Bounds on the magnetization curve of the spin-1/2 Heisenberg antiferromagnet on a modulated honeycomb lattice, J = (1/3, 1, 1/2)

Spins 1/2 sit on an infinite honeycomb lattice with a periodic pattern of couplings. Its 2D cell has eight sites (A1 to A3, B, C1 to C3, D), and C1(−1,1) is C1 shifted by (−1,1) cells. Each cell's twelve bonds form three symmetry classes:
class 1, J₁ = 1/3: A1–B, A2–B, A3–B (making three-arm stars)
class 2, J₂ = 1: A1–C1, A1–C2, A2–C1(−1,1), A2–C3(0,1), A3–C2(−1,0), A3–C3 (making hexagons)
class 3, J₃ = 1/2: C1–D, C2–D(0,1), C3–D (making three-arm stars)
H = Σ J Sᵢ·Sⱼ − h Σ Sᶻᵢ counts each bond once, with ħ = 1. Bound the ground-state energy per site e at every h ≥ 0, and the field h* at which all spins become polarized.

Decimal bounds and ranges are rounded outwards (lower ends down, upper ends up). Gaps and the trial energy's size come from the rounded bounds.

Let c₁, c₂, c₃ be the mean of ⟨S·S⟩ over each class, and m that of ⟨Sᶻ⟩, which by site letter is m = (3/8)m(A) + (1/8)m(B) + (3/8)m(C) + (1/8)m(D). Then e = (1/8)c₁ + (3/4)c₂ + (3/16)c₃ − hm. A piece with total spin T has Tᶻ ≤ T, so any rising line under its levels, plotted against T, is an operator inequality in Tᶻ. Averaged over the piece's symmetry copies, it holds for these means in any state. S₁, S₂, … are a piece's spins as listed, and a sum of spins shares its letter with its quantum number.

The bond A1–B has levels −3/4, 1/4 at T = 0, 1, so c₁ ≥ max[−3/4, m(A) + m(B) − 3/4].
The bond A1–C1 likewise gives c₂ ≥ max[−3/4, m(A) + m(C) − 3/4].
The bond C1–D likewise gives c₃ ≥ max[−3/4, m(C) + m(D) − 3/4].
(a) On the two-arm star {A1, C1, C2}, K = S₂+S₃ and T = S₁+K give S₁·K = (1/2)T(T+1) − (1/2)K(K+1) − 3/8. Its lowest level for each T is −1, 1/2 at T = 1/2, 3/2, and Tᶻ averages to m(A) + 2m(C). So
  2c₂ ≥ max[−1, (3/2)m(A) + 3m(C) − 7/4].
(b) On the three-arm star {C1, A1, D, A2(1,−1)}, K = S₂+S₃+S₄ and T = S₁+K give S₁·K = (1/2)T(T+1) − (1/2)K(K+1) − 3/8. Its lowest level for each T is −3/4, −5/4, 3/4 at T = 0, 1, 2, and Tᶻ averages to 2m(A) + m(C) + m(D). So
  2c₂ + c₃ ≥ max[−5/4, 4m(A) + 2m(C) + 2m(D) − 13/4].
(c) The three-arm star {A1, B, C1, C2} has the levels of (b), and Tᶻ averages to m(A) + m(B) + 2m(C). So
  c₁ + 2c₂ ≥ max[−5/4, 2m(A) + 2m(B) + 4m(C) − 13/4].

Minimizing e under these, with c₁ ≤ 1/4, c₂ ≤ 1/4, c₃ ≤ 1/4, |m(A)| ≤ 1/2, |m(B)| ≤ 1/2, |m(C)| ≤ 1/2 and |m(D)| ≤ 1/2, gives a broken line:
h | optimal c₁, c₂, c₃ | optimal m(A), m(B), m(C), m(D) | e ≥
0 to 1 | −1/4, −1/2, −1/4 | 1/4, 1/4, 0, 1/2 | −29/64 − (3/16)h
1 to 22/9 | 0, −1/2, −1/4 | 1/4, 1/2, 0, 1/2 | −27/64 − (7/32)h
above 22/9 | 1/4, 1/4, 1/4 | 1/2, 1/2, 1/2, 1/2 | 17/64 − (1/2)h
As e is concave in h, and its slope is at least −1/2, only the corners need proof, each by a positive combination of the inequalities:
  h = 0: e = (1/8)c₂ + (3/16)(2c₂ + c₃) + (1/8)(c₁ + 2c₂) ≥ −1/16 − 15/64 − 5/32 = −29/64
  h = 1: e = (1/8)(c₁ − m(A) − m(B)) + (1/4)(c₂ − m(A) − m(C)) + (1/8)(c₃ − m(C) − m(D)) + (3/8)c₂ + (1/16)(2c₂ + c₃) ≥ −3/32 − 3/16 − 3/32 − 3/16 − 5/64 = −41/64
  h = 22/9: e = (13/72)(−m(B)) + (7/72)(−m(D)) + (1/8)(c₁ − m(A) − m(B)) + (17/24)(c₂ − m(A) − m(C)) + (1/6)(c₃ − m(C) − m(D)) + (1/48)(2c₂ + c₃ − 4m(A) − 2m(C) − 2m(D)) ≥ −13/144 − 7/144 − 3/32 − 17/32 − 1/8 − 13/192 = −551/576

Trial states give upper bounds. In the cone state the spins have azimuth 0° at A1, 0° at A2, 0° at A3, 180° at B, 180° at C1, 180° at C2, 180° at C3, 0° at D in every cell, and one polar angle θ. So e ≤ −(17/64) sin²θ + (17/64) cos²θ − (1/2)h cos θ, which is least at cos θ = (8/17)h, up to 1.
State 1 has A1, A2, A3 and D down and the rest up: c₁ = −1/4, c₂ = −1/4, c₃ = −1/4 and m = 0, so e ≤ −17/64.
State 2 has all spins up: c₁ = 1/4, c₂ = 1/4, c₃ = 1/4 and m = 1/2, so e ≤ 17/64 − (1/2)h.

The pieces are added one at a time below. Gaps are relative to 0.265, the size of the trial energy at h = 0. The last column is what the inequalities allow once e is at most the trial energy, before that is rounded.
h | e ≥ from bonds | with (a) | with (b) | with (c) | e ≤ | gap | m over its saturated value
0 | −0.797 | −0.610 | −0.516 | −0.454 | −0.265 (state 1) | 71% | ≤ 0.57
0.5 | −0.797 | −0.641 | −0.579 | −0.547 | −0.295 (cone) | 95% | ≤ 0.69
1 | −0.797 | −0.672 | −0.641 | −0.641 | −0.383 (cone) | 97% | ≤ 0.80
1.5 | −0.860 | −0.766 | −0.750 | −0.750 | −0.530 (cone) | 83% | 0.10 to 0.91
2 | −0.922 | −0.875 | −0.860 | −0.860 | −0.736 (cone) | 47% | 0.28 to 1.00

Above h = 22/9 the lower bound equals the polarized state's energy, so h* ≤ 22/9. The cone is lower than that state up to h = 17/8. Small tilts εu, with u = −4, −4, −4, 1, 4, 4, 4, −2 on A1, A2, A3, B, C1, C2, C3, D, do better. As Σ(uᵢ − uⱼ)² is 75, 384 and 108 by class, they change a cell's energy by ε²/2 times hΣSᵢuᵢ² − ΣJSᵢSⱼ(uᵢ − uⱼ)² = (101/2)h − 463/4, which is negative for h < 463/202. So 2.292 ≤ h* ≤ 2.445.